Certified correlations of a spin-(½, 1, ½) Heisenberg strip with three sites, two triangles and one square per cell

Each cell n ∈ ℤ has spins aₙ, bₙ and cₙ of lengths ½, 1 and ½ (ħ = 1), and

H = Σₙ [aₙ·bₙ + aₙ·cₙ + cₙ·aₙ₊₂ + aₙ·bₙ₊₁ + bₙ·aₙ₊₁ + bₙ·bₙ₊₁].

Bound the mean of O = bₙ·bₙ₊₁, averaged over n, in every ground state, and then other correlations.

Bounds, including those on probabilities, are rounded outwards (lower ones down, upper ones up). Widths and probabilities come from the printed bounds.

The spectrum of O runs from −2 to 1. A matrix-product state of bond dimension χ = 48 has energy at most U = −2.7195 per cell. A ground state of H is a trial state for H + tΣₙO, so if that operator's energy is at least L(t), then t⟨O⟩ ≥ L(t) − U.

For t = 2, that operator is the sum of the translates of

K = 0.9 a₂·b₂ + 0.1 a₃·b₃ + a₂·c₂ + c₁·a₃ + a₂·b₃ + 0.3 b₁·a₂ + 0.7 b₂·a₃ + 1.4 b₁·b₂ + 1.6 b₂·b₃.

The lowest sectors of K begin at −5.714 for total spin 0, −6.276 for 1 and −5.427 for 2. So ⟨O⟩ ≥ (−6.276 + 2.7195)/2 ≥ −1.779.

For t = −0.5, take

K = a₂·b₂ + a₂·c₂ + c₁·a₃ + a₂·b₃ + 0.6 b₁·a₂ + 0.4 b₂·a₃ + 0.2 b₁·b₂ + 0.3 b₂·b₃.

The lowest sectors of K begin at −2.6323 for total spin 1, −2.623 for 2 and −2.362 for 3. So ⟨O⟩ ≤ (−2.633 + 2.7195)/(−0.5) ≤ −0.173.

Averaged over translations, any state's density matrix on the consecutive sites c₁, a₂, b₂, c₂, a₃, b₃, c₃, a₄, b₄ (written c₁…b₄) has equal marginals on its first and last six spins. Minimizing the energy over all such matrices, at round values of t picked with hindsight from the optimization below, gives:

t | L(t) | ⟨O⟩
−1 | −2.491 | ≤ −0.228
−0.5 | −2.218 | ≤ −1.003
−0.2 | −2.5825 | ≤ −0.685
2 | −5.687 | ≥ −1.484
5 | −10.103 | ≥ −1.477
10 | −17.557 | ≥ −1.484

With t optimized for each side, and shown rounded, the interval closes as follows. Each row rests on separate certificates, which are not printed. At infinite t, H drops out, which leaves a bound on O alone, such as an end of its spectrum. Widths are fractions of the operator's spectral range.

best cluster tried of each length, by L(0) | L(0) | best t (lower, upper) | ⟨O⟩ | width | time
c₁…b₃ | −3.722 | ∞, −0.708 | −2 to −0.176 | 61% | 0.1 s
b₁…b₃ | −3.278 | ∞, −0.6633 | −1.501 to −0.459 | 35% | 0.1 s
b₁…c₃ | −3.124 | 14.2, −0.6293 | −1.493 to −0.553 | 31% | 0.2 s
c₁…b₄ | −2.851 | 3.69, −0.466 | −1.476 to −1.007 | 16% | 0.7 s

Without any U, c₁…b₄ allows −1.501 to 1; with U = −1.99999 (χ = 1), −1.501 to 0.234; with U = −2.334 (χ = 2), −1.501 to −0.297; with U = −2.554 (χ = 4), −1.499 to −0.682; with U = −2.67999 (χ = 8), −1.485 to −0.925.

The same method bounds other means. The last two columns, from the density matrix that gives L(0) and from the trial state, are uncertified.

operator | spectral range | proved on c₁…b₄ | width | at L(0) | trial state
aₙ·bₙ | 1.5 | −0.049 to 0.494 | 36% | 0.382 | 0.364
aₙ·cₙ | 1 | −0.627 to −0.147 | 48% | −0.403 | −0.379
cₙ·aₙ₊₂ | 1 | −0.627 to −0.147 | 48% | −0.403 | −0.378
aₙ·bₙ₊₁ | 1.5 | −0.790 to −0.188 | 40% | −0.536 | −0.540
bₙ·aₙ₊₁ | 1.5 | −0.790 to −0.188 | 40% | −0.536 | −0.541
bₙ·bₙ₊₁ | 3 | −1.476 to −1.007 | 16% | −1.354 | −1.246
bₙ·cₙ | 1.5 | −0.699 to 0.177 | 58% | −0.410 | −0.352
cₙ·aₙ₊₁ | 1 | −0.265 to 0.248 | 51% | 0.160 | 0.128
cₙ·bₙ₊₁ | 1.5 | 0.036 to 0.5 | 31% | 0.418 | 0.419

These averages over n have consequences. The spins aₙ and bₙ add up to ½ with mean probability 0.4 to 36.6%. The spins aₙ and bₙ₊₁ add up to ½ with mean probability 45.8 to 86.0%. The spins bₙ and aₙ₊₁ add up to ½ with mean probability 45.8 to 86.0%. The spins bₙ and bₙ₊₁ are entangled for at least some n, as −1.007 < −1, the limit for separable states. The signs of ⟨aₙ·bₙ⟩, ⟨bₙ·cₙ⟩ and ⟨cₙ·aₙ₊₁⟩ stay open.